Two spin-½ fermions in a box with a barrier, in one dimension

Two spin-½ fermions (ħ = m = 1) move in the continuum between hard walls at x = ±5, in the potential v(x) = 0.5χ[0.25, 0.75], where χ is 1 on its interval and 0 elsewhere. They have the Rydberg-dressed repulsion w(r) = 0.5/[1 + (r/2)⁶]. E is the lowest singlet, and E′ the lowest triplet.

Bounds, including those on one-particle levels, are rounded outwards (lower ones down, upper ones up). Tabulated gaps come from the printed numbers.

The lowest one-particle levels are:
orbital | free wavenumber | energy to first order in v | certified at least
1 | (1/10)π | 0.049 + 0.049 | 0.088
2 | (1/5)π | 0.197 + 0.005 | 0.202
3 | (3/10)π | 0.444 + 0.039 | 0.482
4 | (2/5)π | 0.790 + 0.018 | 0.808
Dropping w gives E ≥ 2 × 0.088 = 0.176.

A preliminary trial state gives E ≤ 0.32. Bazley's inequality w ≥ P[P(w + c)⁻¹P]⁻¹P − c holds for any projection P and shift c > 0. If P keeps the orbital products with energy under the cutoff 0.32 + c, all others stay at or above 0.32, and a finite matrix gives the bound. For the orbitals (1,1) alone, ⟨w⟩ ≈ 0.263 would become 1/2.804 − 0.2 ≈ 0.157 at c = 0.2. The cutoff 0.52 keeps (1,1), (1,2) and (2,2), where 1/(w + 0.2) ≈ [[2.804, −0.341, −1.049], [−0.341, 2.242, 0.421], [−1.049, 0.421, 3.171]]. From unrounded entries and orbital energies, H becomes [[0.3863, 0.0378, 0.1306], [0.0378, 0.5517, −0.0487], [0.1306, −0.0487, 0.5704]], which gives 0.305. The final trial state's main configurations in the first eight orbitals have these uncertified weights.
orbitals | energy | in that matrix's lowest state | in the final trial state
(1,1) | 2 × 0.088 = 0.176 | 0.7347 | 0.6748
(2,2) | 2 × 0.202 = 0.404 | 0.2154 | 0.2253
(1,2) | 0.088 + 0.202 = 0.290 | 0.0499 | 0.0500
(1,3) | 0.088 + 0.482 = 0.570 | left out | 0.0468
(3,3) | 2 × 0.482 = 0.964 | left out | 0.0019
(2,4) | 0.202 + 0.808 = 1.010 | left out | 0.0007
(2,3) | 0.202 + 0.482 = 0.684 | left out | 0.0003
all others | – | under 0.0005 | 0.0002

Rayleigh–Ritz gives upper bounds, and gaps are relative to w's effect, 0.138.
c | cutoff | states | lower | upper | gap | time
0.2 | 0.52 | 3 | 0.305 | 0.347 | 30% | 30 ms
1 | 1.32 | 9 | 0.31388 | 0.31460 | 0.52% | 30 ms
3 | 3.32 | 25 | 0.31427 | 0.31447 | 0.14% | 30 ms
10 | 10.32 | 80 | 0.3143205 | 0.3143259 | 0.0039% | 40 ms
At the fixed cutoff 3.32, c = 0.15 gives 0.312840, c = 1.5 gives 0.314107, c = 3 gives 0.314271 and c = 3.3 gives only the omitted states' 3.32 − 3.3 = 0.02. Altogether 0.3143205 ≤ E ≤ 0.3143259. Even without w, the enclosures of the orbital energies would leave a gap of 5.5×10⁻⁶.

The same method encloses the other state.
state | bound without w | main orbitals and weight | lower | upper | minus E
lowest triplet | 0.290 | (1,2), 98% | 0.3317851 | 0.3317893 | [0.0174592, 0.0174688]

Other repulsions give:
w | E | E′ − E
0.05/[1 + (r/2)⁶] | [0.20098, 0.20099] | [0.09513, 0.09516]
0.125/[1 + (r/2)⁶] | [0.23248, 0.23250] | [0.07097, 0.07100]
0.25/[1 + (r/2)⁶] | [0.27104, 0.27106] | [0.04321, 0.04324]
0.75/[1 + (r/2)⁶] | [0.33737, 0.33738] | [0.00811, 0.00814]